Lowest level of a polyomino of 19 squares with attractive walls

A B · · ·
C D E · ·
F G H · I
J K L M N
O P Q R S

In the union of these 19 unit squares, a particle has the energy ∫|∇ψ|² + ∮αψ², so that ∂ψ/∂n + αψ = 0 on the boundary. Here α = −1 on every wall. Bound the lowest eigenvalue λ, in the continuum. Where is the coarse lower bound's slack?

Bounds are rounded outwards (lower ones down, upper ones up). Gaps come from the printed bounds.

A constant ψ gives λ ≤ (−1×22)/19 = −22/19. Along a straight run of squares, the energy per unit probability is at least the lowest level of an interval with the same length and end coefficients.

direction | runs | length | α at the ends | level ≥
along x | AB | 2 | −1, −1 | −1.440
along x | CDE, FGH | 3 | −1, −1 | −1.170
along x | I | 1 | −1, −1 | −2.383
along x | JKLMN, OPQRS | 5 | −1, −1 | −1.026
along y | ACFJO, BDGKP | 5 | −1, −1 | −1.026
along y | EHLQ | 4 | −1, −1 | −1.067
along y | INS | 3 | −1, −1 | −1.170
along y | MR | 2 | −1, −1 | −1.440

No square's two runs are cheaper than I's, so slicing gives λ ≥ −3.553.

From above, try a piecewise bilinear ψ with these corner values:

 0  0  0  ·  ·  ·
 0  0  0  0  ·  ·
 0  0  0  0 19 19
 0  0  0  0  4  7
 0  0  0  0  1  2
 0  0  0  0  1  3

Summed over A to S, ∫|∇ψ|² = (0 + 0 + 0 + 0 + 0 + 0 + 0 + 0 + 1116 + 0 + 0 + 0 + 60 + 124 + 0 + 0 + 0 + 6 + 16)/6 = 661/3 and ∫ψ² = (0 + 0 + 0 + 0 + 0 + 0 + 0 + 0 + 5958 + 0 + 0 + 0 + 84 + 502 + 0 + 0 + 0 + 12 + 118)/36 = 3337/18. The integral of ψ² is 2195/3 where α = −1. So λ ≤ −9204/3337 ≤ −2.758.

Hersch's method gives each shared edge its own number p, and adds p∫ψ² over that edge to the energy on one side and −p∫ψ² on the other, which changes nothing in total. Each square then separates into intervals with these Robin coefficients at their ends (α at walls), and λ is at least the lowest square's level. The table gives each interval's two coefficients and its ground state, with rounded constants and coordinates measured within the square, and adds up the exact levels, each rounded down.

square | x ends: ground state | y ends: ground state | level ≥
A | (−1, −0.4): cosh(1.31(1−x) − 0.31) | (0, −1): cosh(1.20y) | −1.726 − 1.440 = −3.166
B | (0.4, −1): cosh(1.11x + 0.38) | (−0.7, −1): cosh(1.42y − 0.54) | −1.228 − 2.012 = −3.240
C | (−1, −1.1): cosh(1.59x − 0.74) | (−0.5, 0): cosh(0.772(1−y)) | −2.530 − 0.596 = −3.126
D | (1.1, −1.5): cosh(1.52x + 0.91) | (−0.9, 0.7): cosh(0.941(1−y) + 0.96) | −2.321 − 0.886 = −3.207
E | (1.5, −1): sinh(0.929x + 0.72) | (−1, −1): cosh(1.54y − 0.77) | −0.864 − 2.383 = −3.247
F | (−1, −1.2): cosh(1.64x − 0.71) | (−0.6, 0.5): cosh(0.643(1−y) + 1.0) | −2.691 − 0.414 = −3.105
G | (1.2, −1.8): cosh(1.82x + 0.79) | (−0.4, 0.9): sin(0.346(1−y) + 0.37) | −3.311 + 0.119 = −3.192
H | (1.8, −1): sinh(0.893x + 0.54) | (−1.5, 1): cosh(1.53(1−y) + 0.78) | −0.798 − 2.341 = −3.139
I | (−1, −1): cosh(1.54x − 0.77) | (1.5, −1): sinh(0.929y + 0.72) | −2.383 − 0.864 = −3.247
J | (−1, −1): cosh(1.54x − 0.77) | (−0.8, 0.6): cosh(0.852(1−y) + 0.88) | −2.383 − 0.727 = −3.110
K | (1, −1.6): cosh(1.63x + 0.71) | (−0.6, 0.4): cosh(0.686(1−y) + 0.67) | −2.656 − 0.471 = −3.127
L | (1.6, −2.1): cosh(2.11x + 0.99) | (0.5, 1.5): cos(1.25y − 0.38) | −4.446 + 1.572 = −2.874
M | (2.1, −1.5): sinh(1.47x + 0.87) | (0.8, −1): cosh(1.03y + 1.0) | −2.169 − 1.067 = −3.236
N | (1.5, −1): sinh(0.929x + 0.72) | (0.9, −1.5): cosh(1.54y + 0.67) | −0.864 − 2.362 = −3.226
O | (−1, −0.8): cosh(1.46(1−x) − 0.62) | (−1, 0.8): cosh(1.03(1−y) + 1.0) | −2.125 − 1.067 = −3.192
P | (0.8, −1.4): cosh(1.45x + 0.62) | (−1, 0.6): cosh(1.07(1−y) + 0.64) | −2.090 − 1.142 = −3.232
Q | (1.4, −1.2): sinh(1.18x + 1.2) | (−1, −0.5): cosh(1.35(1−y) − 0.39) | −1.395 − 1.813 = −3.208
R | (1.2, −1): sinh(0.970x + 1.1) | (−1, −0.8): cosh(1.46(1−y) − 0.62) | −0.941 − 2.125 = −3.066
S | (1, −1): exp(x) | (−1, −0.9): cosh(1.50(1−y) − 0.69) | −1.000 − 2.248 = −3.248

Hence λ ≥ −3.248, set by S. Subdividing tightens this. Each row below uses the optimal p on its grid for the lower bound, and Rayleigh–Ritz with piecewise biquadratic functions for the upper one. Graded parts grow as 1:3:5:… from both ends.

parts per side | numbers p | functions | lower | upper | gap/(−upper) | time
1 | 27 | 99 | −3.244 | −3.191 | 1.7% | 9 ms
2 equal | 130 | 349 | −3.221 | −3.199 | 0.69% | 20 ms
4 graded | 564 | 1305 | −3.2087 | −3.2031 | 0.17% | 60 ms
8 graded | 2344 | 5041 | −3.2052 | −3.2037 | 0.047% | 0.2 s
16 graded | 9552 | 19809 | −3.20422 | −3.20384 | 0.012% | 0.8 s

With undivided squares, the best p makes all 19 levels equal, and their Lagrange multipliers act as probabilities. On the best trial state the 19 inequalities have a total slack of −3.20384 − (−3.244) ≈ 0.040. The shares, uncertified, are:

square | multiplier | trial probability | slack
I | 91.1% | 91.1% | 42.9%
N | 7.0% | 6.6% | 47.2%
S | 1.2% | 1.2% | 0.1%
M | 0.5% | 0.9% | 9.3%
the other 15 together | 0.2% | 0.2% | 0.5%